Is there a gap in a qutrit chain with the moves 01 ↔ 20 and 12 ↔ 21?

Each site of an infinite chain has the states |0⟩, |1⟩, |2⟩, and H = Σhᵢ, where hᵢ acts on 2 consecutive sites as P₁ + P₂ + (1/2)P₃, with orthogonal projectors on
P₁: |01⟩ − |20⟩
P₂: 2|12⟩ − |21⟩
P₃: the span of |02⟩, |10⟩, |22⟩
Bound Δ, the infimum of the positive spectrum over all finite defects and domain walls between zero-energy states.

All bounds are rounded outwards (lower ones down, upper ones up). The percentage width comes from the printed bounds, as does the percentage after “at least”, which is rounded down.

The moves conserve the count N(1) + N(2). Up to period 3, the repeating patterns on which no term acts are 0 and 1.

Upper bounds. H maps a finite defect in such patterns only to other shapes and positions of it, and any positive level among these is at least Δ (z is the Bloch phase per step, tried at ±1). A search of hundreds of defects for low levels gave these examples:
- …111 02 000… and …111 001 000… form a closed class, which stays in place. On it 2H = [[3,−1], [−1,3]]. Here the lowest level is 1.
- …111 000… cannot move. On it H = 1/2.
- …111 2 111… only hops, in steps of 1. On it 5H = 5 − 2z − 2z⁻¹. At z = 1 this is 1/5.

On 3 sites, h₁+h₂ splits the strings on which it acts into connected classes:
001 020 (and 1 more with this spectrum): [[1,−1], [−1,2]]/2, characteristic polynomial 4x² − 6x + 1, eigenvalues (3 − √5)/4, (3 + √5)/4
002 (and 2 more with this spectrum): 1/2
011 201 220: [[1,−1,0], [−1,2,−1], [0,−1,2]]/2, characteristic polynomial 8x³ − 20x² + 12x − 1, eigenvalues 0.0990, 0.777, 1.62
012 021 202 (and 1 more with this spectrum): [[13,−4,−5], [−4,7,0], [−5,0,10]]/10, characteristic polynomial 40x³ − 120x² + 100x − 23, eigenvalues 0.385, 0.842, 1.77
022 (and 2 more with this spectrum): 1
112 121 211: [[4,−2,0], [−2,5,−2], [0,−2,1]]/5, eigenvalues 0, 3/5, 7/5
122 212 221: [[13,−4,0], [−4,10,−4], [0,−4,7]]/10, characteristic polynomial (x − 1)(100x² − 200x + 59), eigenvalues (10 − √41)/10, 1, (10 + √41)/10

A short certificate, checked exactly, is M = 0.24{h₁,h₂} + 0.76{h₂,h₃} + {h₁,h₃} + ΣᵢΣ_P aᵢ(P) g(P) Pᵢ ≥ 0, where h = Σg(P) P:
projector | g | a₁, a₂, a₃ | g − Σa
P₁ | 1 | 0.12, 0.38, 0.42 | 0.08
P₂ | 1 | 0.05, 0.6, 0.27 | 0.08
P₃ | 1/2 | 0.05, 0.35, 0.02 | 0.08
The anticommutators have total weight 1 at each distance up to 2, as in H², and farther terms commute and have products ≥ 0. So the translates of M add up to at most H² − 0.08H, and Δ ≥ 0.08.

Lower bounds. Let εₘ be the least nonzero level of m consecutive terms with open ends. Terms more than 1 apart commute, so their products are ≥ 0, and ‖h‖ ≤ 1. Squaring the block and adding its translates, as Knabe did, then gives Δ ≥ (mεₘ − 1)/(m − 1). Gosset and Mozgunov's weights j(m + 1 − j) on the terms give (75/77)(ε₈ − 1/15) at m = 8. More flexibly, a semidefinite program makes Σᵢⱼhᵢhⱼ/(m − |i − j|) − γΣhᵢ/m + Y⊗1 − 1⊗Y ≥ 0 on the block, where Y acts on the excited states of m − 1 terms, within each class of strings that they connect. Over all translates Y cancels and only distant products are missing, so H² ≥ γH and Δ ≥ γ.
m | largest matrix | εₘ ≥ | in the class of | Knabe | Gosset–Mozgunov | unknowns in Y | γ | seconds
2 | 3 | 0.0990 | 011 | none | none | 5 | fails (≈ −0.14) | 0.02
3 | 6 | 0.1245 | 0111 | none | none | 39 | 0.199999 | 0.07
4 | 10 | 0.1267 | 01111 | none | none | – | not run | 0.03
5 | 20 | 0.1268 | 011111 | none | none | – | not run | 0.08
6 | 35 | 0.1269 | 0111111 | none | 0.0204 | – | not run | 0.2
7 | 70 | 0.1269 | 01111111 | none | 0.0435 | – | not run | 0.4
8 | 126 | 0.1269 | 011111111 | 0.00217 | 0.0586 | – | not run | 1

What mattered at m = 3. Each version of that inequality is limited by a worst block state (uncertified), whose products at distance 0, 1, … add up to about the best γ, in units of its energy. With Y = 0 it has 41, 54, 5% of its energy on successive terms, whereas Y forces equal shares.
version | % of its energy in the leading parts of h | products by distance | γ
Y = 0 | P₁: 79, P₃: 21 | 0.896, −1.195, 0.157 | none
no products beyond distance 1 | P₁: 55, P₃: 45, the rest: <1 | 0.7768, −0.7357 | 0.0410
full | P₂: 100 | 1.000, −0.800, ≈0 | 0.199999

So 0.199999 ≤ Δ ≤ 1/5, a width of under 0.001% of the upper bound. The level ε₈ ≤ 0.1270, with 39, 49, 11, 1, <1, ≈0, ≈0, ≈0% of its energy on successive terms, lies at least 36% below Δ: the ends put it inside the bulk gap.